Certified bond orders and spin densities of an open chain of 10 sites in the attractive Hubbard model

The 10 sites have one orbital each, and the nine bonds are 1–2–…–10. The Hamiltonian is H = −t Σ hᵢⱼ + U Σ nᵢ↑nᵢ↓, where hᵢⱼ = Σσ (c†ᵢσ cⱼσ + h.c.) hops along a bond. Here t = 1 and U = −2, so energies are in units of t.

Consider the lowest state of this finite lattice model with nine electrons and total spin S = Sᶻ = 1/2, or the equal mixture if there are several. We bound its expectation values of 12 local operators X, such as h₁₂, Sᶻ₃, n₃↑n₃↓ and S₁·S₂. A bond's order is ⟨hᵢⱼ⟩/2.

Bounds are rounded outwards (lower ones down, upper ones up). Ratios and percentages come from the printed numbers.

The one-electron levels are ±1.919, ±1.683, ±1.310, ±0.831 and ±0.285, so nine free electrons leave an open shell, with one in the orbital at −0.285. Site by site, the frontier orbital is (0.42, 0.12, −0.39, −0.23, 0.32, 0.32, −0.23, −0.39, 0.12, 0.42) at −0.285. A Lanczos vector of spin 1/2 over 52,920 determinants shows that the lowest doublet has ⟨H⟩ ≤ −16.4873, against −15.8462 for the best determinant found, a correlation energy of 0.6411. So that doublet's ⟨X⟩ lies between the least and greatest values over all moments that obey its ceiling on ⟨H⟩, make ⟨A†B⟩ a positive semidefinite matrix, and have ⟨A†Z⟩ = 0 for Z = Σnᵢ − 9 and the total Sᶻ − 1/2 and S⁺. They are also invariant under the symmetry (1↔10, 2↔9, 3↔8, 4↔7, 5↔6). A and B run over 1, cᵢσ, nᵢ, nᵢ↑nᵢ↓, cᵢ↑cᵢ↓ and the spins Sᵢ and the families below, together with adjoints, spin-rotated images and i ↔ j.

level | added | moments | ⟨H⟩ ≥ | room under the ceiling | room/correlation energy | seconds for all X
1 | nᵢ↓cᵢ↑ on the 10 sites | 465 | −16.9802 | 0.4929 | 77% | 4.1
2 | c†ⱼ↓cᵢ↑cᵢ↓ on the 9 bonds | 889 | −16.8753 | 0.3880 | 61% | 15
3 | nᵢcⱼ↑ on the 9 bonds | 1553 | −16.6943 | 0.2070 | 32% | 52
4 | stationarity conditions, ⟨[H, A†B]⟩ = 0, true of any eigenstate, for A and B of the form cᵢ↑ or nᵢ↓cᵢ↑ | 1677 | −16.6901 | 0.2028 | 32% | 70

Each end of each interval on ⟨X⟩ has its own verified certificate.

X | free electrons | level 1 | level 2 | level 3 | level 4 | symmetry-averaged trial state
h₁₂ | 1.614 | [0.77, 1.87] | [0.85, 1.82] | [1.009, 1.749] | [1.131, 1.669] | 1.490
h₂₃ | 1.093 | [0.41, 1.60] | [0.54, 1.55] | [0.673, 1.448] | [0.813, 1.304] | 1.030
h₃₄ | 1.315 | [0.53, 1.69] | [0.65, 1.62] | [0.819, 1.533] | [0.927, 1.419] | 1.247
h₄₅ | 1.237 | [0.45, 1.70] | [0.60, 1.64] | [0.759, 1.538] | [0.871, 1.426] | 1.177
h₅₆ | 1.252 | [0.18, 1.83] | [0.36, 1.75] | [0.602, 1.631] | [0.744, 1.495] | 1.190
h₁₂ − h₂₃ | 0.521 | [−0.70, 1.35] | [−0.59, 1.20] | [−0.362, 1.019] | [−0.123, 0.793] | 0.460
Sᶻ₂ | 0.007 | [−0.12, 0.21] | [−0.11, 0.19] | [−0.069, 0.142] | [0.001, 0.078] | 0.027
Sᶻ₃ | 0.075 | [−0.12, 0.23] | [−0.09, 0.21] | [−0.048, 0.167] | [0.017, 0.106] | 0.064
n₂↑n₂↓ | 0.243 | [0.07, 0.65] | [0.09, 0.62] | [0.150, 0.546] | [0.216, 0.436] | 0.352
n₃↑n₃↓ | 0.175 | [0.03, 0.61] | [0.06, 0.56] | [0.091, 0.449] | [0.124, 0.368] | 0.213
S₁·S₂ | −0.243 | [−0.34, 0.34] | [−0.32, 0.32] | [−0.290, 0.290] | [−0.210, 0.066] | −0.147
S₂·S₃ | −0.111 | [−0.36, 0.36] | [−0.34, 0.34] | [−0.307, 0.308] | [−0.218, 0.075] | −0.077

Level 4 proves that the interaction raises ⟨S₁·S₂⟩. No level proves that ⟨h₁₂⟩ > ⟨h₂₃⟩ or that the interaction raises ⟨n₃↑n₃↓⟩, as in the trial state. Subtracting level 4's intervals of h₁₂ and h₂₃ would give [−0.173, 0.856], 1.12 times as wide as bounding the difference itself. Stationarity narrows the intervals by 27% for h₅₆ up to 64% for Sᶻ₂.

A worse trial state raises the ceiling. At level 3 the interval for h₂₃ then grows like this:

ceiling raised by | room | interval | width/√room
0 | 0.2070 | [0.673, 1.448] | 1.7
0.2 | 0.4070 | [0.490, 1.569] | 1.7
0.6 | 0.8070 | [0.220, 1.718] | 1.7
3 | 3.2070 | [−0.771, 1.997] | 1.5

From the first row to the third, the width goes as the room to the power 0.48, near the ½ expected if the least energy at fixed ⟨X⟩ is quadratic in ⟨X⟩.